Exactly solvable pieces for the spin-5/2 Heisenberg model on the breathing kagome lattice, J = (1, 1/3)

Spins 5/2 sit on the infinite breathing kagome lattice. Its 2D cell has three sites (A1 to A3), and A2(1,−1) is A2 shifted by (1,−1) cells. Each cell's six bonds form two symmetry classes:
class 1, J₁ = 1: A1–A2, A1–A3, A2–A3 (making triangles)
class 2, J₂ = 1/3: A1–A2(1,−1), A1–A3(0,−1), A2–A3(−1,0) (making triangles)
H = Σ J Sᵢ·Sⱼ counts each bond once, with ħ = 1. Bound the ground-state energy per site, e.

Decimal bounds are rounded outwards (lower ones down, upper ones up). Gaps and percentages come from the printed numbers.

Let cₖ be the mean of ⟨S·S⟩ over class k. The classes have 1 and 1 bonds per site, so e = c₁ + (1/3)c₂. An operator inequality on a small piece, averaged over its symmetry copies, constrains c₁ and c₂ in any state. Minimizing e under such constraints gives a lower bound. A piece's sites are numbered as listed, and a sum of spins shares its letter with its quantum number.

Single bonds allow −35/4 ≤ c₁, c₂ ≤ 25/4, so e ≥ −35/3, with the optimum c = (−35/4, −35/4).

Stars.
(a) On the two-arm star {A1, A2, A3}, K = S₂+S₃ and T = S₁+K give S₁·K = (1/2)T(T+1) − (1/2)K(K+1) − 35/8, with minimum −15 at (K, T) = (5, 5/2) (next −25/2 at (4, 3/2), then −23/2 at (5, 7/2)). Its two bonds of class 1 give 2c₁ ≥ −15, which the last optimum's −35/2 violates.
(b) On the three-arm star {A1, A2, A3, A3(0,−1)}, K = S₂+S₃+S₄ and T = S₁+K give S₁·K = (1/2)T(T+1) − (1/2)K(K+1) − 35/8, with minimum −85/4 at (K, T) = (15/2, 5) (next −75/4 at (13/2, 4), then −65/4 at (11/2, 3)). Its bonds 1–2, 1–3 (class 1) and 1–4 (class 2) give 2c₁ + c₂ ≥ −85/4, which the last optimum's −105/4 violates.
By (a) and (b), e = (1/6)(2c₁) + (1/3)(2c₁ + c₂) ≥ −5/2 − 85/12 = −115/12, now at c = (−15/2, −25/4).

Simplices.
(c) On the triangle {A1, A3(0,−1), A2(1,−1)}, T = S₁+S₂+S₃ gives S₁·S₂ + S₁·S₃ + S₂·S₃ = (1/2)T(T+1) − 105/8, with minimum −51/4 at T = 1/2 (next −45/4 at 3/2, then −35/4 at 5/2). Its three bonds of class 2 give 3c₂ ≥ −51/4, which the last optimum's −75/4 violates.
(d) The triangle {A1, A2, A3} has the levels of (c). Its three bonds of class 1 give 3c₁ ≥ −51/4, which the last optimum's −45/2 violates.
By (c) and (d), e = (1/9)(3c₂) + (1/3)(3c₁) ≥ −17/12 − 17/4 = −17/3, now at c = (−17/4, −17/4).

Pieces with weighted inner bonds.
(e) On the bow tie {A1, A2, A3, A3(0,−1), A2(1,−1)}, K = S₂+S₃, L = S₄+S₅, M = K+L and T = S₁+M give 6S₁·M + 5S₄·S₅ + 5S₂·S₃ = 3T(T+1) − 3M(M+1) + (5/2)L(L+1) + (5/2)K(K+1) − 455/4, with minimum −265/2 at (K, L, M, T) = (2, 2, 4, 3/2), (2, 3, 5, 5/2) and (3, 3, 6, 7/2) (next −255/2), up to swapping like groups of sites. Its bonds 1–2, 1–3, 2–3 (class 1) and 1–4, 1–5, 4–5 (class 2), counted with their weights, give 17c₁ + 17c₂ ≥ −265/2, which the last optimum's −289/2 violates.
By (d) and (e), e = (2/9)(3c₁) + (1/51)(17c₁ + 17c₂) ≥ −17/6 − 265/102 = −277/51, now at c = (−17/4, −241/68).

Trial states give upper bounds.
Point the spins in a plane, with A1 at 0°, A2 at 120°, A3 at 240° in every cell. Then c₁ = (25/4)cos 120° and c₂ = (25/4)cos 120°, so e ≤ −25/6 < −4.1666.
Or isolate the triangle {A1, A2, A3}, repeated in every cell. Rotation-averaged ground states make all other bonds vanish. On {A1, A2, A3}, the levels are those of (c). So e ≤ (−51/4)/3 = −17/4 = −4.25.

Each row keeps the pieces above it, except in the last column. Gaps run from the exact fractions above to the −17/4 of the product of pieces, relative to its magnitude.
pieces added | inequalities kept for these pieces (the strongest for each left side) | e ≥ | gap | e ≥ from these and single bonds
single bonds | 4 | −11.6667 | 175% | −11.6667
stars | 5 | −9.5834 | 125% | −9.5834
simplices | 2 | −5.6667 | 33% | −5.6667
pieces with weighted inner bonds | 80 | −5.4314 | 28% | −5.5743
The last column also rests on:
  21c₁ ≥ −375/4, from weights 8 (1–2, 1–3) and 5 (2–3) on the triangle {A1, A2, A3}
  for pieces with weighted inner bonds, e = (2/63)(21c₁) + (1/51)(17c₁ + 17c₂) ≥ −125/42 − 265/102 = −1990/357
Of the inequalities kept in all rows together, 81 aren't printed above, as no bound in the table needs them.

So −5.4314 ≤ e ≤ −4.2500. The product of pieces, with c = (−17/4, 0), leaves slack 0 in (d) and 241/4 in (e). Multiplied by 2/9 and 1/51, that is 0% and 100% of the gap of 241/204. With e ≤ −17/4, single bonds and the lettered inequalities force −4.250 ≤ c₁ ≤ −2.833; −4.250 ≤ c₂ ≤ 0.000.

Varying J₂ alone needs no new inequality. The bound is then a broken line:
J₂ | optimal c | e ≥
0 to 1 | (−17/4, −241/68) | −17/4 − (241/68)J₂
1 to 2 | (−241/68, −17/4) | −241/68 − (17/4)J₂